Casimir bounds for spins 3/2 on a three-bladed propeller of triangles

All 7 sites have spin s = 3/2. H = Σ J Sᵢ·Sⱼ over 9 bonds:
J = 2 on 1–2, 1–3, 1–4, 1–5, 1–6, 1–7
J = −1 on 2–3, 4–5, 6–7
Bound E₀, the lowest of its 16,384 energies, by splitting H into solvable pieces.

Bounds are rounded outwards (lower ones down, upper ones up). Gaps come from the printed bounds.

If H is a sum of pieces, E₀ is at least the sum of their lowest eigenvalues. S(A) sums the spins on the sites A, so S(A)² = Σ s(s+1) + 2Σ Sᵢ·Sⱼ. Two such spins of sizes a and b, coupled to c (written a ⊗ b → c), have S(A)·S(B) = [c(c+1) − a(a+1) − b(b+1)]/2. Images are under the 48 symmetries generated by (6 7), (4 5), (4 6)(5 7), (2 3) and (2 4)(3 5).

Minimizing each bond, E₀ ≥ −6×2×(3/2)×(3/2 + 1) − 3×(3/2)×(3/2) = −51.75. That would need S₁·S(2…7) = −6×3.75 = −22.5, below its minimum −15.

A star is a site with some of its neighbours. A linear program shares the couplings among stars:
  2 S₁·S(2…7) ≥ −2×(3/2)×(9 + 1) = −30
  −S₂·S₃ ≥ −(3/2)×(3/2) = −2.25; likewise S₄·S₅ and S₆·S₇
So E₀ ≥ −30 − 3×2.25 = −36.75.

Any state's mean energy bounds E₀ from above. A collinear state with 2…7 down satisfies every bond and gives −6×4.5 − 3×2.25 = −33.75. In a coupled state Sᵢ acts as gᵢS(A) (projection theorem), with g = 1 at first. Joining A to B adds the energy K times the product S(A)·S(B), where K = Σ J gᵢgⱼ over the bonds between them:
  Align S(2…7) to 9: g = 1/6, inner bonds −3×1×2.25 = −6.75.
  S₁ with S(2…7), 3/2 ⊗ 9 → 15/2: product (63.75 − 3.75 − 90)/2 = −15, K = 6×2×(1/6) = 2, energy −30.
So E₀ ≤ −6.75 − 30 = −36.75, with S = 15/2.

method | certified E₀ | relative gap to −36.750
9 bonds | ≥ −51.750 | 41%
+ 63 stars | ≥ −36.750 | 0
SDP, ⟨O†O⟩ ≥ 0 for O linear in the spins (3 moments, <0.1 s) | ≥ −56.251 | 53%
SDP, O quadratic (20 moments, <0.1 s) | ≥ −36.7501 | <0.001%
collinear | ≤ −33.750 | 8.2%
coupled | ≤ −36.750 | 0

The bounds meet: E₀ = −36.75 exactly, and the coupled state minimizes every piece of the last split at once.